Hydrogen in a spherical cavity with a Robin wall: local-energy bounds

In atomic units, H = −½∇² − 1/r acts in the 3D continuum region r < 3, with ∂ψ/∂r = −ψ at r = 3. Bound E, the lowest level with ℓ = 2, from both sides. Levels are counted within that sector.

Bounds are rounded outwards (lower ones down, upper ones up). Gaps come from the printed numbers.

Put r = 3x and write the radial function as r² f(x). On 0 < x < 1,
  Hf = [−x f″ − 6f′ − 6f]/(18x).
The boundary condition is f′(1) = −5f(1). If f > 0 inside, E lies between the extremes of the local energy e = Hf/f (Barta). For e to stay finite, f needs f′(0) = −f(0) (the cusp).

For f = a₀ + a₁x + a₂x² that means a₀ + a₁ = 0 and 5a₀ + 6a₁ + 7a₂ = 0, so f = 7 − 7x + x². Then e = (14 − 3x)/(63 − 63x + 9x²), which is least at x = 0 and greatest at x = 1, so 2/9 ≤ E ≤ 11/9.

Degree 4 allows:
  f = 32 − 32x − 15x² + 25x³ − 7x⁴,
  f′ = −32 − 30x + 75x² − 28x³,
  f″ = −30 + 150x − 84x²,
  18x·Hf = 402x − 510x² + 102x³ + 42x⁴,
  e = (67 − 85x + 17x² + 7x³)/(96 − 96x − 45x² + 75x³ − 21x⁴).
Expand both polynomials in x^j(1 − x)^(4 − j):
j | numerator | denominator | ratio
0 | 67 | 96 | 0.6979
1 | 183 | 288 | 0.6354
2 | 164 | 243 | 0.6749
3 | 54 | 81 | 0.6667
4 | 6 | 9 | 0.6667
The denominators are positive, so f has no other zero and e is a weighted mean of the ratios. Rows 1 and 0, rounded outwards, prove 0.6354 ≤ E ≤ 0.6980. Subdivision sharpens that to 0.6610 ≤ E ≤ 0.6980, with e least near x = 0.47.

Degree 6 does better:
  f = 203 − 203x − 87x² + 124x³ + 9x⁴ − 36x⁵ + 9x⁶,
  f′ = −203 − 174x + 372x² + 36x³ − 180x⁴ + 54x⁵,
  f″ = −174 + 744x + 108x² − 720x³ + 270x⁴,
  18x·Hf = 2436x − 2454x² − 1068x³ + 1746x⁴ − 378x⁵ − 54x⁶,
  e = (406 − 409x − 178x² + 291x³ − 63x⁴ − 9x⁵)/(609 − 609x − 261x² + 372x³ + 27x⁴ − 108x⁵ + 27x⁶).
Expand both polynomials in x^j(1 − x)^(6 − j):
j | numerator | denominator | ratio
0 | 406 | 609 | 0.66667
1 | 2027 | 3045 | 0.66568
2 | 3867 | 5829 | 0.66341
3 | 3609 | 5418 | 0.66611
4 | 1742 | 2622 | 0.66438
5 | 417 | 627 | 0.66507
6 | 38 | 57 | 0.66667
Rows 2 and 0, rounded outwards, prove 0.66340 ≤ E ≤ 0.66667. Subdivision sharpens that to 0.66490 ≤ E ≤ 0.66667, with e least near x = 0.50.

The next level in the sector is Δ ≈ 2.03 higher. Polynomials fitted to flatten e about a numerical solution's energy, checked exactly, give:
degree | lower | upper | gap/Δ | seconds
4 | 0.653 | 0.679 | 0.013 | 0.006
6 | 0.66520 | 0.66535 | 7.4e-5 | 0.01
8 | 0.6652724 | 0.6652742 | 8.9e-7 | 0.01

At E ≈ 0.6653 the eigenfunction's series begins 1 − x − 0.427x² + 0.606x³ + 0.0410x⁴ − 0.150x⁵, and f/203 begins 1 − x − 0.429x² + 0.611x³ + 0.0443x⁴ − 0.177x⁵. The printed f of degree 6 has ⟨r⟩ ≈ 2.277, against 2.277 for the eigenfunction (both uncertified). Its bounds are 8.7e-4 Δ apart, while its mean energy is only 2.5e-8 Δ above E (from unrounded values).

The sector's lowest level of H + gr² is concave in g, with slope ⟨r²⟩. Local-energy bounds put it above 0.71906 at g = 0.01, above 0.61110 at g = −0.01 and below 0.66528 at g = 0. The two chords give 5.378 ≤ ⟨r²⟩ ≤ 5.418.